Rydberg blockade on a 7×2 array, at detuning Δ = 2

14 atoms sit on a square grid of spacing 1:
  1  2
  3  4
  5  6
  7  8
  9 10
 11 12
 13 14
A radius of 1.2 blockades 19 pairs: 1–2, 1–3, 2–4, 3–4, 3–5, 4–6, 5–6, 5–7, 6–8, 7–8, 7–9, 8–10, 9–10, 9–11, 10–12, 11–12, 11–13, 12–14, 13–14. No such pair may be doubly excited. In units of half the Rabi frequency, H = −Σ σˣᵢ − Δk on the allowed configurations, where k counts excited atoms and Δ = 2. Bound the lowest energy E₀.

Bounds, including those on Hψ/ψ, ⟨k⟩ and the cliques' levels, are rounded outwards (lower ones down, upper ones up) unless marked ≈. Widths come from the printed bounds.

Keeping the blockade only inside the cliques {1,2}, {3,4}, {5,6}, {7,9}, {8,10}, {11,12}, {13,14} enlarges the space, which can only lower the energy. Each clique is then a superatom whose drive grows as √size, with lowest level −(2 + √(4 + 4×2))/2 > −2.733, so E₀ ≥ −7×2.733 = −19.131.

Off-diagonal elements are ≤ 0, so E₀ ≥ min Hψ/ψ for any ψ > 0 (Barta). The N(k) configurations with k excitations leave at most F(k) atoms free to be excited. Take ψ = 1.36ᵏ. Then Hψ/ψ (last column) is lowest for an excited set that leaves the most free:
k | N | such a set | its free atoms | F | −k/1.36 − 2k − 1.36F ≥
0 | 1 | {} | {1…14} | 14 | −19.04
1 | 14 | {1} | {4…14} | 11 | −17.7
2 | 72 | {1,4} | {5,7…14} | 9 | −17.72
3 | 170 | {1,4,5} | {8…14} | 7 | −17.73
4 | 192 | {1,4,5,8} | {9,11,12,13,14} | 5 | −17.75
5 | 102 | {1,4,5,8,9} | {12,13,14} | 3 | −17.76
6 | 24 | {1,4,5,8,9,12} | {13} | 1 | −17.78
7 | 2 | {1,4,5,8,9,12,13} | {} | 0 | −19.15
So this ψ gives E₀ ≥ −19.15. From above, ψ = 2.9ᵏ weights the rows by N×8.41ᵏ, mostly k = 4 (4.9%), k = 5 (21.7%), k = 6 (42.9%) and k = 7 (30.1%). The unrounded weights give ⟨k⟩ ≥ 5.970, so E₀ ≤ −(2 + 2/2.9)⟨k⟩ ≤ −16.05.

Now let ψ be any function of k. Barta gives E₀ ≥ −17.92 if every ratio r(k) = ψ(k+1)/ψ(k) has F(k)r(k) ≤ 17.92 − 2k − k/r(k−1). Rounding each down:
  r(0) = 17.92/14 → 1.28
  r(1) = (17.92 − 2 − 1/1.28)/11 → 1.376
  r(2) = (17.92 − 4 − 2/1.376)/9 → 1.385
  r(3) = (17.92 − 6 − 3/1.385)/7 → 1.393
  r(4) = (17.92 − 8 − 4/1.393)/5 → 1.409
  r(5) = (17.92 − 10 − 5/1.409)/3 → 1.457
  r(6) = (17.92 − 12 − 6/1.457)/1 → 1.801
and finally 17.92 − 14 − 7/1.801 ≈ 0.033 ≥ 0. This is a tridiagonal eigenproblem with squared off-diagonals (k+1)F(k) = 14, 22, 27, 28, 25, 18, 7. Rayleigh's upper bound replaces F(k) by its mean (k+1)N(k+1)/N(k), giving 14, 2²×72/14 ≈ 20.6, 3²×170/72 ≈ 21.3, 4²×192/170 ≈ 18.1, 5²×102/192 ≈ 13.3, 6²×24/102 ≈ 8.47, 7²×2/24 ≈ 4.08.

Barta's and Rayleigh's bounds, each optimized separately, with parameters counted after symmetry and widths relative to the 2.9208 that driving provably gains below −14:
  ψ(k), from the two tridiagonal eigenvalues (7 parameters): [−17.9139, −16.1190], 61%
  a factor per excited atom (4 parameters): [−19.1244, −16.1457], 102%
  × a function of k (10 parameters): [−17.8137, −16.1855], 56%
  × a factor per free atom (14 parameters): [−17.0704, −16.6950], 13%
  × pair factors at distance 2 in the blockade graph (19 parameters): [−17.0289, −16.7565], 9.3%
  eigenvector (all 577 configurations): [−16.9209, −16.9208]

With 19 parameters, the ψ found by minimizing ⟨H⟩ has min Hψ/ψ ≈ −36.07, while Barta's best ψ has ⟨H⟩ ≈ −16.35.

Elsewhere ψ(k) gives [−3.04, −2.94] at Δ = −4, [−9.21, −7.84] at Δ = 0 and [−140.36, −140.20] at Δ = 20. For large Δ the ends approach −7Δ − 7/Δ and −7Δ − 4.08/Δ.